Casimir inequalities for a spin-(½, ½, 5/2) Heisenberg strip with three sites, one triangle and one square per cell

Each cell n ∈ ℤ has spins aₙ, bₙ and cₙ of lengths ½, ½ and 5/2 (ħ = 1), and

H = Σₙ [aₙ·bₙ + aₙ·aₙ₊₁ + aₙ·bₙ₊₁ + bₙ·cₙ + cₙ·cₙ₊₁ + cₙ·aₙ₊₂].

Bound the ground-state energy per cell, e, in exact rationals by adding angular momenta.

Bounds and percentage ranges are rounded outwards (lower ends down, upper ends up), but a fraction's decimal after ≈ is rounded to the nearest. The gap and percentages come from the printed bounds.

Averaged over n, let x = ⟨aₙ·bₙ⟩, y = ⟨aₙ·aₙ₊₁⟩, z = ⟨aₙ·bₙ₊₁⟩, u = ⟨bₙ·cₙ⟩, v = ⟨cₙ·cₙ₊₁⟩ and w = ⟨cₙ·aₙ₊₂⟩, so that e = x + y + z + u + v + w. A block here is two groups of spins, with one coupling inside each and one between them. The pairs in a group of total length A add up to [A(A + 1) − Σs(s + 1)]/2, and groups of lengths A ≥ B have a scalar product in [−B(A + 1), AB]. A block's lowest level is a linear inequality on the means, and a linear program combines these.

Single bonds give x ≥ −3/4, y ≥ −3/4, z ≥ −3/4, u ≥ −7/4, v ≥ −35/4 and w ≥ −7/4, so e ≥ −3/4 − 3/4 − 3/4 − 7/4 − 35/4 − 7/4 = −29/2 = −14.5.

Blocks of three spins:
- (a₁ + a₂ + b₂)² ≥ 3/4 (spin ½ or more) puts its three pairs' sum at or above (3/4 − 3×3/4)/2, so x + y + z ≥ −3/4 (the last optimum had −9/4).
- c₂·(c₁ + c₃) ≥ −5/2×(5 + 1), so v ≥ −15/2 (was −35/4).
Then e = (x + y + z) + u + v + w ≥ −3/4 − 7/4 − 15/2 − 7/4 = −47/4 = −11.75. An optimal point is x = −1/4, y = −1/4, z = −1/4, u = −7/4, v = −15/2, w = −7/4.

Blocks of four spins:
- c₂·(c₁ + b₂ + c₃) ≥ −5/2×(11/2 + 1), so u + 2v ≥ −65/4 (was −67/4).
Then e = (x + y + z) + (1/2)u + (1/2)(u + 2v) + w ≥ −3/4 − 7/8 − 65/8 − 7/4 = −23/2 = −11.5. An optimal point is x = −1/4, y = −1/4, z = −1/4, u = −7/4, v = −29/4, w = −7/4.

Blocks of five spins:
- c₂·(c₁ + b₂ + c₃ + a₄) ≥ −5/2×(6 + 1), so u + 2v + w ≥ −35/2 (was −18).
Then e = (x + y + z) + (1/2)u + (1/2)(u + 2v + w) + (1/2)w ≥ −3/4 − 7/8 − 35/4 − 7/8 = −45/4 = −11.25. An optimal point is x = −1/4, y = −1/4, z = −1/4, u = −7/4, v = −7, w = −7/4. Such blocks of six gain nothing in x, y, z, u, v and w alone.

Bring in the uncoupled p = ⟨cₙ·aₙ₊₁⟩, q = ⟨cₙ·bₙ₊₁⟩, r = ⟨bₙ·cₙ₊₁⟩ and t = ⟨bₙ·aₙ₊₂⟩, which must cancel in the end:
- With a₂ + b₂ of length 0 or 1, −2 c₁·(a₂ + b₂) + 5 a₂·b₂ is at least 0 − 15/4 = −15/4 or −5 + 5/4 = −15/4, so 5x − 2p − 2q ≥ −15/4.
- a₃·(c₁ + a₂ + b₄) ≥ −½×(7/2 + 1), so y + z + w ≥ −9/4.
- a₃·(c₁ + a₂ + a₄ + b₄) ≥ −½×(4 + 1), so 2y + z + w ≥ −5/2.
- b₂·(a₁ + c₂) ≥ −½×(3 + 1), so z + u ≥ −2.
- With b₂ + c₂ of length 2 or 3, 6 (b₂ + c₂)·(c₁ + c₃ + a₄) + 13 b₂·c₂ is at least −78 − 91/4 = −403/4 or −117 + 65/4 = −403/4, so 13u + 12v + 6w + 6q + 6r + 6t ≥ −403/4.
- With c₁ + c₂ of length 0, 1, 2, 3, 4 or 5, 4 a₃·(c₁ + c₂) + c₁·c₂ is at least −35/4, −47/4, −47/4, −43/4, −35/4 or −23/4, so v + 4w + 4p ≥ −47/4.
- With c₂ + a₃ of length 2 or 3, −6 b₁·(c₂ + a₃) + c₂·a₃ is at least −6 − 7/4 = −31/4 or −9 + 5/4 = −31/4, so p − 6r − 6t ≥ −31/4.
Then e = (43/103)(x + y + z) + (12/103)(5x − 2p − 2q) + (8/103)(y + z + w) + (26/103)(2y + z + w) + (26/103)(z + u) + (25/103)(u + 2v + w) + (4/103)(13u + 12v + 6w + 6q + 6r + 6t) + (5/103)(v + 4w + 4p) + (4/103)(p − 6r − 6t) ≥ −129/412 − 45/103 − 18/103 − 65/103 − 52/103 − 875/206 − 403/103 − 235/412 − 31/103 = −2285/206 ≈ −11.0922.

All two-group blocks of up to six among nine consecutive spins (ordered a₁, b₁, c₁, a₂, …), with 24 unknowns, give e ≥ −43/4 = −10.75 from 16 inequalities, a separate certificate that is not printed. The uncoupled p, q, r and t were picked with hindsight, by trying subsets of the means in this program's certificate.

From above, take products of blocks in which two groups at full length are coupled to their least total spin. The projection theorem gives the moments, and a bond between blocks has their product. Periods of 1, 2 and 3 cells were searched.
- Single spins, repeated every two cells: point a₁, b₁, c₂ up and c₁, a₂, b₂ down. Then x = 1/4, y = −1/4, z = −1/4, u = −5/4, v = −25/4 and w = −5/4, so e ≤ −9.
- Pairs: nothing lower was found.
- Up to four spins: nothing lower was found.

Numerically, locally translation-invariant density matrices on 8 spins certify e ≥ −10.645 (2 s for the best cluster tried), and a matrix-product state of bond dimension 32 certifies e ≤ −10.236 (2 s). The gap between the rational bounds −43/4 (from all two-group blocks) and −9 is 1.75, about 17% of |e| ≈ 10.236. By the numerical bounds, the rational lower bound's own error is 6 to 30% of that gap.

The matrix-product state has x = 0.218, y = −0.299, z = −0.288, u = −1.524, v = −6.882, w = −1.461, p = 1.171, q = 1.174, r = 1.167 and t = 0.239 (uncertified). Its excess over −2285/206, which includes its own error, is the sum of each inequality's slack times its multiplier:

inequality | slack | multiplier | product
x + y + z ≥ −3/4 | 0.381 | 43/103 | 0.159
5x − 2p − 2q ≥ −15/4 | 0.150 | 12/103 | 0.017
y + z + w ≥ −9/4 | 0.202 | 8/103 | 0.016
2y + z + w ≥ −5/2 | 0.153 | 26/103 | 0.039
z + u ≥ −2 | 0.188 | 26/103 | 0.047
u + 2v + w ≥ −35/2 | 0.751 | 25/103 | 0.182
13u + 12v + 6w + 6q + 6r + 6t ≥ −403/4 | 5.068 | 4/103 | 0.197
v + 4w + 4p ≥ −47/4 | 3.708 | 5/103 | 0.180
p − 6r − 6t ≥ −31/4 | 0.485 | 4/103 | 0.019

These products, from the rounded means, add up to 0.856.

With coupling J on the w bonds, e = x + y + z + u + v + Jw. Leaving out the uncoupled pairs, the inequalities above give:

J | optimal x, y, z, u, v, w | e ≥
0 to 1/2 | 0, −1/2, −1/4, −7/4, −29/4, −5/4 | −39/4 − (5/4)J
1/2 to 4 | −1/4, −1/4, −1/4, −7/4, −7, −7/4 | −19/2 − (7/4)J